The order of the low levels of BeH₄⁶⁺ (centred tetrahedron, R = 0.8 bohr)

Two electrons move in the continuum around fixed nuclei: H(1), H(2), H(3) and H(4) form a regular tetrahedron, at a distance R from Be at its centre, where R = 0.8. In atomic units Ĥ = h₁ + h₂ + 1/r₁₂, with h = −∇²/2 − 4/r_Be − 1/r_H(1) − 1/r_H(2) − 1/r_H(3) − 1/r_H(4). Energies omit the nuclear repulsion, 4·4/0.8 + 6·1/1.3064 ≈ 24.593. The point group is Td, with Be at (0, 0, 0) and H(1) at (0.46, 0.46, 0.46) and the others placed by symmetry. Levels are numbered 1¹A₁, 2¹A₁, … in each sector. How much of their order can be proved?

Bounds are rounded outwards (lower ones down, upper ones up). Gaps come from the printed numbers.

The states of h below −2.5 are counted by the eigenvalues above 1 of its Birman–Schwinger kernel. Expanding that in 1425 Sturmians, with a bound on the rest, shows that eigenvalue number 15 is at most 0.906, so there are only 14: 3×a₁ + 3×t₂ + e. Gaussian orbitals |i⟩ approximate those, and 3×t₂ + e + 2×a₁ more allow for correlation. Bounds on their residuals prove h ≥ Σ eᵢ|i⟩⟨i| − 2.5(1 − P), where P projects on all 27. These are the main ones used below, with their radius about the centre of charge, their mean inverse distance from each kind of centre (which shows where they sit) and their e:

orbital | √⟨r²⟩ | ⟨1/r_Be⟩ | ⟨1/r_H(1)⟩ | e
1a₁ | 0.424 | 4.03 | 1.25 | −12.981
1t₂ | 0.945 | 1.35 | 1.13 | −6.093
2a₁ | 1.16 | 1.52 | 0.97 | −5.455
2t₂ | 1.47 | 0.83 | 0.82 | −3.480
1e | 1.6 | 0.78 | 0.74 | −3.311

Without repulsion a configuration has its bare energy, the sum of its e. A state with an electron outside P is only known to lie above −12.981 − 2.5 = −15.481, a ceiling on every bound from these orbitals. Bazley's projection restores part of the repulsion: by Cauchy–Schwarz, 1/r₁₂ is at least the operator that is (Q r₁₂ Q)⁻¹ on a set Q of configurations and 0 elsewhere, so that replacement lowers every level. Here Q holds all 729 products, and the true Ĥ in the same space gives upper bounds (15 s). Each gap is relative to the level's distance below the one-electron ion at −12.980.

level | leading configuration (uncertified) | its bare energy | lower | upper | gap
1¹A₁ | (1a₁)² 98% | −12.981 − 12.981 = −25.962 | −23.744 | −23.566 | 1.7%
1³T₂ | 1a₁ 1t₂ 99% | −12.981 − 6.093 = −19.074 | −17.967 | −17.949 | 0.36%
1¹T₂ | 1a₁ 1t₂ 97% | −12.981 − 6.093 = −19.074 | −17.794 | −17.738 | 1.2%
1³A₁ | 1a₁ 2a₁ 99% | −12.981 − 5.455 = −18.436 | −17.486 | −17.470 | 0.36%
2¹A₁ | 1a₁ 2a₁ 95% | −12.981 − 5.455 = −18.436 | −17.257 | −17.163 | 2.2%
2³T₂ | 1a₁ 2t₂ 99% | −12.981 − 3.480 = −16.461 | −15.703 | −15.668 | 1.3%
2¹T₂ | 1a₁ 2t₂ 98% | −12.981 − 3.480 = −16.461 | −15.696 | −15.656 | 1.5%
1³E | 1a₁ 1e over 99% | −12.981 − 3.311 = −16.292 | −15.576 | −15.539 | 1.4%
1¹E | 1a₁ 1e 99% | −12.981 − 3.311 = −16.292 | −15.570 | −15.530 | 1.6%

The same calculation puts every other level at −15.481 or above, so exactly 2·1 + 1·2 + 3·3 + 1·6 + 2·9 = 37 states lie lower, counting each level's spin and spatial degeneracy. The proved order is 1¹A₁ < 1³T₂ < 1¹T₂ < 1³A₁ < 2¹A₁ < {2³T₂, 2¹T₂} < {1³E, 1¹E}, with overlapping enclosures in braces.

Separate Temple–Lehmann bounds with correlated Gaussians narrow 1¹A₁ to [−23.575879, −23.575829], 1³T₂ to [−17.951817, −17.951421], 1¹T₂ to [−17.745571, −17.745206] and 2¹A₁ to [−17.18026, −17.17993].

Where one configuration makes up at least half of both a triplet and a singlet of the same symmetry, the best of these enclosures test Hund's rule. The means are those of the pure configuration in each spin:

configuration | levels | ⟨r₁₂⟩ | ⟨1/r₁₂⟩ | singlet − triplet | lower level
1a₁ 1t₂ | 1³T₂, 1¹T₂ | 1.01, 0.904 | 1.16, 1.43 | [0.205850, 0.206611] | triplet
1a₁ 2a₁ | 1³A₁, 2¹A₁ | 1.17, 1.13 | 0.992, 1.34 | [0.28974, 0.30607] | triplet
1a₁ 2t₂ | 2³T₂, 2¹T₂ | 1.43, 1.43 | 0.815, 0.839 | [−0.028, 0.047] | undecided
1a₁ 1e | 1³E, 1¹E | 1.51, 1.51 | 0.771, 0.788 | [−0.031, 0.046] | undecided